A ring of 23 squares around 1/2 of a flux quantum

· · · · A · ·
· B C D E F ·
· G H ○ I J K
· L ○ ○ M N O
P Q R S T U ·
· · V W · · ·

A flux f = 1/2 threads the hole ○, and the lettered unit squares are field-free, with Neumann walls. Bound the lowest eigenvalue λ₁ of the continuum magnetic Laplacian.

Bounds, including those on the difference between two levels, are rounded outwards (lower ones down, upper ones up). Gaps and that difference come from the printed bounds.

For an upper bound, let ψ have constant modulus, and let its phase change only across the strips from the hole to the outside: D and L of length 1; CH, GH, RV and SW of length 2; IJK and MNO of length 3. They cross at right angles in H, and add like resistors, to Σ1/length = 14/3, so λ₁ ≤ π²/(23×14/3) ≤ 0.0920.

From below, split ψ into its means on the squares and a remainder, which costs at least π². That gives 1/λ₁ ≤ 1/a + 1/π², where a is the lowest level of the squares' graph Laplacian, with the phase π on QR. Less 0.0339, that matrix has these Gaussian pivots:

square | neighbours | diagonal | pivot
A | E | 0.9661 | 0.966
B | C G | 1.9661 | 1.966
C | B D H | 2.9661 | 2.457
D | C E | 1.9661 | 1.559
E | A D F I | 3.9661 | 2.290
F | E J | 1.9661 | 1.529
G | B H L | 2.9661 | 2.315
H | C G | 1.9661 | 0.706
I | E J M | 2.9661 | 2.352
J | F I K N | 3.9661 | 2.567
K | J O | 1.9661 | 1.576
L | G Q | 1.9661 | 1.070
M | I N T | 2.9661 | 2.374
N | J M O U | 3.9661 | 2.780
O | K N | 1.9661 | 0.686
P | Q | 0.9661 | 0.966
Q | L P R | 2.9661 | 0.959
R | Q S V | 2.9661 | 1.924
S | R T W | 2.9661 | 2.446
T | M S U | 2.9661 | 1.912
U | N T | 1.9661 | 0.187
V | R W | 1.9661 | 1.328
W | S V | 1.9661 | 0.0012

All 23 are positive, so a > 0.0339 and λ₁ ≥ 0.0337. On Crouzeix–Raviart triangles of diameter h:

h | edges | Liu's bound | linear Ritz | gap/Ritz | time
1 | 155 | 0.0378 | 0.0492 | 23% | 10 ms
1/2 | 586 | 0.0405 | 0.0451 | 10% | 30 ms
1/4 | 2276 | 0.0417 | 0.0436 | 4.4% | 60 ms
1/8 | 8968 | 0.04230 | 0.04302 | 1.7% | 0.3 s

Given Liu's bound on a higher level, Lehmann–Goerisch with quartic elements encloses two.

f | graph bound | given | λ₁ | λ₂ | strips' bound
1/12 | 0.00123 | λ₃ ≥ 0.261 | 0.001542 to 0.001543 | 0.1694 to 0.1695 | π²/3864 ≤ 0.00256
1/6 | 0.00493 | λ₃ ≥ 0.285 | 0.006136 to 0.006137 | 0.1477 to 0.1478 | π²/966 ≤ 0.0103
1/4 | 0.0109 | λ₃ ≥ 0.311 | 0.01365 to 0.01366 | 0.1240 to 0.1241 | 3π²/1288 ≤ 0.0230
1/3 | 0.0190 | λ₃ ≥ 0.336 | 0.02378 to 0.02379 | 0.1015 to 0.1016 | 2π²/483 ≤ 0.0409
5/12 | 0.0282 | λ₃ ≥ 0.355 | 0.03540 to 0.03541 | 0.08228 to 0.08229 | 25π²/3864 ≤ 0.0639
1/2 | 0.0337 | λ₃ ≥ 0.363 | 0.04264 to 0.04266 | 0.07244 to 0.07245 | 3π²/322 ≤ 0.0920

At f = 1/2 they avoid crossing by 0.0297 to 0.0299, and the lower quartic state has these probabilities, in percent and uncertified:

  ·   ·   ·   · 6.1   ·   ·
  · 0.7 1.4 3.5 5.9 7.0   ·
  · 0.3 0.7   ○ 6.7 7.5 8.0
  · 0.2   ○   ○ 6.9 7.5 8.1
0.9 1.1 2.6 4.3 6.2 7.2   ·
  ·   · 3.2 4.0   ·   ·   ·